Two strictly correlated electrons in a nanocrystal of 16 cubes

In continuous space, the density ρ is constant on unit cubes, listed with their lowest corners: A (1,0,0) 0.05, B (3,0,0) 0.2, C (1,1,0) 0.05, D (2,1,0) 0.1, E (3,1,0) 0.15, F (2,2,0) 0.15, G (1,1,1) 0.15, H (2,1,1) 0.2, J (3,1,1) 0.05, K (0,2,1) 0.15, L (1,2,1) 0.05, M (2,2,1) 0.1, P (1,3,1) 0.1, Q (1,1,2) 0.15, R (2,1,2) 0.2, Y (1,2,2) 0.15. Pairs at distance d repel with w = 1/d. V is the least mean repulsion of any plan, a joint distribution of the 2 positions with density ρ.

Bounds on V are rounded outwards (lower ones down, upper ones up). Gaps come from the printed numbers.

With ∫rρ = (4.4, 3.55, 2.8) and ∫r²ρ = 24.200, the mean d² of a pair is at most about 2(24.200 − 39.803/2) = 8.597, which would need a fixed centre of mass. As w is falling and convex in d², V ≥ 0.341.

A plan on cell centres becomes a continuous one, with the same distances, when all particles slide together across their cells. This one gives V ≤ 0.414:
probability | cells | d² | repulsion, rounded
0.05 | AM | 6 | 0.408
0.05 | BG | 6 | 0.408
0.05 | BL | 9 | 0.333
0.05 | BM | 6 | 0.408
0.05 | BY | 12 | 0.289
0.05 | CR | 5 | 0.447
0.1 | DY | 6 | 0.408
0.05 | EG | 5 | 0.447
0.1 | EQ | 8 | 0.354
0.05 | FQ | 6 | 0.408
0.1 | FR | 5 | 0.447
0.05 | GJ | 4 | 0.500
0.15 | HK | 5 | 0.447
0.05 | HP | 5 | 0.447
0.05 | PR | 6 | 0.408

For a lower bound, take any plan and round each coordinate up or down at random, independently and without bias, to a mesh of spacing h. That adds a variance of h²/6 on average, so if w″ ≤ κ the repulsion rises by at most κh²/6 for each pair and axis, or κh²/2 in all. Lowering 1/d to (3c² − d²)/(2c³) for d < c makes κ = 2/c³. Whatever the plan, each cell's weight goes equally to its corners, giving node occupations m. So for any potential u on the nodes, the rounded plan costs at least the mesh bound, Σmu + min(repulsion − Σu), minimized over all their configurations. For h = 1 and c = 2.8, with an optimal u rounded:
y = 0, z = 0, x = 1, 2, 3, 4: m = 0.00625, 0.00625, 0.025, 0.025; u = 0.023, 0.055, 0.045, 0
y = 1, z = 0, x = 1, 2, 3, 4: m = 0.0125, 0.025, 0.05625, 0.04375; u = 0.068, 0.118, 0.104, 0.045
y = 2, z = 0, x = 1, 2, 3, 4: m = 0.00625, 0.0375, 0.05, 0.01875; u = 0.088, 0.133, 0.118, 0.055
y = 3, z = 0, x = 2, 3: m = 0.01875, 0.01875; u = 0.088, 0.067
y = 0, z = 1, x = 1, 2, 3, 4: m = 0.00625, 0.00625, 0.025, 0.025; u = 0.067, 0.094, 0.079, 0.04
y = 1, z = 1, x = 1, 2, 3, 4: m = 0.03125, 0.06875, 0.0875, 0.05; u = 0.134, 0.199, 0.16, 0.079
y = 2, z = 1, x = 0, 1, 2, 3, 4: m = 0.01875, 0.05, 0.1, 0.09375, 0.025; u = 0.051, 0.156, 0.224, 0.195, 0.094
y = 3, z = 1, x = 0, 1, 2, 3: m = 0.01875, 0.0375, 0.05, 0.03125; u = 0.036, 0.102, 0.156, 0.129
y = 4, z = 1, x = 1, 2: m = 0.0125, 0.0125; u = 0.036, 0.05
y = 1, z = 2, x = 1, 2, 3, 4: m = 0.0375, 0.0875, 0.05625, 0.00625; u = 0.123, 0.185, 0.15, 0.064
y = 2, z = 2, x = 0, 1, 2, 3, 4: m = 0.01875, 0.08125, 0.125, 0.06875, 0.00625; u = 0.04, 0.141, 0.207, 0.184, 0.079
y = 3, z = 2, x = 0, 1, 2, 3: m = 0.01875, 0.05625, 0.05, 0.0125; u = 0.026, 0.092, 0.141, 0.118
y = 4, z = 2, x = 1, 2: m = 0.0125, 0.0125; u = 0.021, 0.036
y = 1, z = 3, x = 1, 2, 3: m = 0.01875, 0.04375, 0.025; u = 0.057, 0.102, 0.087
y = 2, z = 3, x = 1, 2, 3: m = 0.0375, 0.0625, 0.025; u = 0.078, 0.116, 0.102
y = 3, z = 3, x = 1, 2: m = 0.01875, 0.01875; u = 0.047, 0.073
Rounded down, Σmu is 0.2560 and the minimum is 0.0805, with particles at (3, 2, 1) and (0, 3, 2).

Finer meshes, with upper bounds from sliding plans across cells of side h (the best of which stands for V in gap/V), give
h | nodes | c | mesh bound | κh²/2, rounded up | V ≥ | V ≤ | gap/V | time
1 | 56 | 2.8 | 0.336 | 0.046 | 0.290 | 0.414 | 33% | 0.03 s
1/2 | 261 | 2.7 | 0.357 | 0.013 | 0.344 | 0.383 | 10% | 0.1 s
1/3 | 712 | 2.6 | 0.3635 | 0.0064 | 0.3571 | 0.3769 | 5.3% | 0.8 s

Averages over the finest plan (uncertified):
one electron in | its partner's position | distance
A, around (1.5, 0.5, 0.5) | (2.5, 2.3, 1.8) | 2.6
B, around (3.5, 0.5, 0.5) | (1.8, 2.3, 1.7) | 2.9
C, around (1.5, 1.5, 0.5) | (2.7, 1.8, 2.6) | 2.5
D, around (2.5, 1.5, 0.5) | (1.8, 2.1, 2.8) | 2.6
E, around (3.5, 1.5, 0.5) | (1.3, 1.8, 2.1) | 2.8
F, around (2.5, 2.5, 0.5) | (2.0, 1.3, 2.5) | 2.5
G, around (1.5, 1.5, 1.5) | (3.4, 1.8, 1.0) | 2.6
H, around (2.5, 1.5, 1.5) | (1.1, 2.6, 1.4) | 2.6
J, around (3.5, 1.5, 1.5) | (1.0, 2.0, 1.3) | 2.7
K, around (0.5, 2.5, 1.5) | (2.9, 1.5, 1.5) | 2.7
L, around (1.5, 2.5, 1.5) | (3.5, 0.6, 1.0) | 2.9
M, around (2.5, 2.5, 1.5) | (2.0, 0.6, 1.0) | 2.6
P, around (1.5, 3.5, 1.5) | (2.4, 1.1, 1.5) | 2.6
Q, around (1.5, 1.5, 2.5) | (3.0, 2.0, 0.5) | 2.7
R, around (2.5, 1.5, 2.5) | (2.0, 2.0, 0.5) | 2.5
Y, around (1.5, 2.5, 2.5) | (2.9, 1.1, 0.6) | 2.8